Boundary terms in a cluster bound for the ionic Hubbard model on a chain with 9-rings and five sites per cell at n = 1

Spin-½ electrons move on an infinite one-dimensional lattice with sites A, B, C, D and E in each cell. Each cell's bonds, with the far end's cell offset in brackets, are of four types:
  α: A–B
  β: A–C, B–D
  γ: C–E, E–D(1)
  δ: D–C(1)
Coordination numbers are 2 for A, B and E, and 3 for C and D.

  H = −Σ_bonds t T_ij + Σ_sites [U d_i + ε n_i],

with T_ij = Σ_σ (c†_iσ c_jσ + h.c.), n_i = n_i↑ + n_i↓ and d_i = n_i↑ n_i↓. Here t = 1 and U = 2; ε = −3 on A and B; ε = 3 on C, D and E. There is n = 1 electron per site, and e is the ground-state energy per site.

Take the cluster D0 A1 B1 C1 D1 E1, with sites numbered 1 to 6 in that order. Sites are named by position, so B1 is site B of cell 1. Which equalities between the means of equivalent operators raise its lower bound on e most, starting from equal weights?

Bounds are rounded outwards (lower ones down, upper ones up). Gaps and percentages come from the printed numbers.

Averaging a ground state over the lattice's symmetries keeps its energy and gives equivalent terms equal means. The equivalent sites are A ~ B and C ~ D. So if a cluster operator h has the same total coefficient, for each type of term, as one cell of H − μ Σ n_i, then 5e − 5μ = ⟨h⟩, which is at least the lowest level λ of h over all sectors of particle number and Sᶻ. Each bound has its own best μ, and a cluster's means refer to a mixture of the lowest states of h with the right density. The cluster has the bonds α 23, β 24 35, γ 46, δ 14. Equal weights give
  h = −(T_14 + T_23 + T_24 + T_35) − 2 T_46 + 2(d_2 + d_3 + d_6) + (4/3)(d_1 + d_4 + d_5) − 3(n_2 + n_3) + 2(n_1 + n_4 + n_5) + 3 n_6 − μ[(n_2 + n_3 + n_6) + (2/3)(n_1 + n_4 + n_5)],
and e ≥ −1.7242 at μ ≈ 1.16. The largest sector has 400 states. Some of the means that should agree are (uncertified)
  d_2 0.896, d_3 0.851;
  n_2 1.895, n_3 1.848;
  d_1 0.009, d_4 0.118, d_5 0.003;
  n_1 0.269, n_4 0.776, n_5 0.152;
  T_24 0.578, T_35 1.016.

Upper bounds come from trial states. Uncorrelated sites, filled at random so as to minimize just the on-site terms, have energy −1. A Hartree–Fock state with no appreciable local spins and about equal densities on equivalent sites gives e ≤ −1.4998. Matrix-product states of bond dimension 16, 40 and 100 give e ≤ −1.4801, −1.5044 and −1.5100. A gap is the distance from a lower bound to −1.5100, relative to the energy −1 + 1.5100 = 0.5100 gained over the uncorrelated sites.

If operators F and G are equivalent in the lattice, a multiple of F − G may be added to h, and the best one forces ⟨F⟩ = ⟨G⟩. We write S_i for the spin at i, X_ij = Σ_σ (c†_iσ c_jσ + h.c.) n_i,−σ, Y_ij = Σ_σ (c†_iσ c_jσ + h.c.)(n_i,−σ − n_j,−σ)² and S_ij = ½ c†_i σ c_j + h.c. (σ being the Pauli matrices). For the five types of operator whose means disagree most, among simple ones on up to three orbitals, imposing just the most violated relation gives
  n_2 n_3 n_4 − n_2 n_3 n_5, with mean 2.340: e ≥ −1.6013;
  n_2 n_4 − n_3 n_5, with mean 1.267: e ≥ −1.6001;
  n_3 n_4 − n_2 n_5, with mean 1.149: e ≥ −1.6237;
  n_2 T_35 − n_3 T_24, with mean 0.862: e ≥ −1.7101;
  n_4 T_35 − n_5 T_24, with mean 0.700: e ≥ −1.6477.
Each step below makes such trials and keeps the best, reoptimizing all coefficients. An arrow is a translation, and ~ another symmetry.
step | F | G | their sites | ⟨F⟩, ⟨G⟩ before | both after | lower bound | its rise as a share of the starting gap
1 | n_2 n_4 | n_3 n_5 | A1 C1 ~ B1 D1 | 1.423, 0.156 | 0.841 | −1.6001 | 58%
2 | n_5 | n_1 | D1 → D0 | 0.506, 0.253 | 0.447 | −1.5887 | 5.3%
3 | Y_34 | Y_25 | B1 C1 ~ A1 D1 | −0.163, −0.423 | −0.229 | −1.5835 | 2.4%
4 | Y_35 | Y_24 | B1 D1 ~ A1 C1 | 0.763, 0.592 | 0.656 | −1.5808 | 1.3%
5 | X_41 | X_14 | C1 D0 ~ D0 C1 | 0.125, 0.068 | 0.105 | −1.5777 | 1.4%
6 | n_3 | n_2 | B1 ~ A1 | 1.887, 1.855 | 1.876 | −1.5745 | 1.5%
7 | X_35 | X_24 | B1 D1 ~ A1 C1 | 0.769, 0.741 | 0.749 | −1.5740 | 0.2%
8 | X_45 | X_54 | C1 D1 ~ D1 C1 | 0.056, 0.026 | 0.048 | −1.5736 | 0.2%
9 | S_5·S_24 | S_4·S_35 | D1 A1 C1 ~ C1 B1 D1 | 0.054, 0.029 | 0.041 | −1.5728 | 0.4%

At step 2 the largest mismatch, 0.477 between n_2 T_34 and n_3 T_25, would have gained 0.0036, against 0.0114 for the one kept. Steps 1, 3, 4, 5, 7, 8 and 9 bring in operators that h did not contain. Rounded to three decimals, the final certificate, at μ = 1.617, adds to h
  0.669(n_2 n_4 − n_3 n_5) + 0.344(n_5 − n_1) + 0.014(Y_34 − Y_25) + 0.323(Y_35 − Y_24) + 0.398(X_41 − X_14) + 1.241(n_3 − n_2) + 0.231(X_35 − X_24) + 0.182(X_45 − X_54) + 0.343(S_5·S_24 − S_4·S_35).
With 0, 1, 2, … electrons the lowest levels are about 0.00, −6.36, −11.65, −14.50, −15.72, −15.949, −15.949, −15.908, −14.71, −13.29, −11.20, −5.91, −0.17. The proved minimum gives e ≥ [−15.9488 + 1.617 × 5]/5 ≥ −1.5728.

Optimizing the weights of H's terms imposes 7 relations and gives −1.5716. Whole families, with P_ij = c†_i↑ c†_i↓ c_j↓ c_j↑ + h.c. and R_kij = c†_k↑ c†_k↓ (c_i↓ c_j↑ + c_j↓ c_i↑) + h.c., add to that:
family | more relations | lower bound | share of that gap closed
+ n_k S_i·S_j | 6 | −1.5712 | 0.6%
+ d_k S_i·S_j | 6 | −1.5712 | 0.6%
+ S_k·S_ij | 6 | −1.5712 | 0.6%
+ S_i·S_j | 2 | −1.5713 | 0.5%
+ n_k T_ij | 6 | −1.5715 | 0.2%
+ R_kij | 6 | −1.5715 | 0.2%
+ X_ij | 7 | −1.5715 | 0.2%
+ d_k T_ij | 6 | −1.5715 | 0.2%
+ the families on up to two orbitals together | 25 | −1.5710 | 1.0%
+ the families on up to three orbitals together | 63 | −1.5707 | 1.5%
The single families' largest mismatches at the optimized weights are n_2 S_3·S_4 −0.021 against n_3 S_2·S_5 −0.033; d_2 S_3·S_4 −0.011 against d_3 S_2·S_5 −0.017; S_4·S_25 −0.052 against S_5·S_34 −0.065; S_3·S_4 −0.010 against S_2·S_5 −0.016; n_2 T_34 −0.589 against n_3 T_25 −0.599; R_423 −0.044 against R_523 −0.047; X_34 −0.281 against X_25 −0.288; d_2 T_45 0.312 against d_3 T_45 0.306.
The families n_i d_j, P_ij, Y_ij, T_ij, n_i n_j, d_i d_j and n_k n_i n_j, with 18 relations in all, gain next to nothing alone and have no row. The last row took 5 s from a warm start, and the nine chosen relations reach 99% of its gain over their starting point.

The gap 0.0607 of the best bound splits among the terms of H by the difference of their uncertified means:
term | coefficient per site | mean in the bound | in the best trial state | part of the gap
d_i on A and B | 0.8 | 0.8828 | 0.9099 | 0.022
n_i on A and B | −1.2 | 1.8808 | 1.9087 | −0.033
d_i on C and D | 0.8 | 0.0222 | 0.0213 | −0.001
n_i on C and D | 1.2 | 0.4239 | 0.3902 | −0.040
d_i on E | 0.4 | 0.0084 | 0.0127 | 0.002
n_i on E | 0.6 | 0.3905 | 0.4023 | 0.007
T_ij on α bonds | −0.2 | 0.1576 | 0.0827 | 0.015
T_ij on β bonds | −0.4 | 0.7810 | 0.7110 | 0.028
T_ij on γ bonds | −0.4 | 0.7397 | 0.6585 | 0.032
T_ij on δ bonds | −0.2 | 0.7213 | 0.5746 | 0.029

Result: −1.5707 ≤ e ≤ −1.5100, a gap of 12%. The lower bound comes from adding the families on up to three orbitals together, by a separate certificate that is not shown. The best mean-field energy found, −1.4998, is too high by 0.0102 to 0.0709.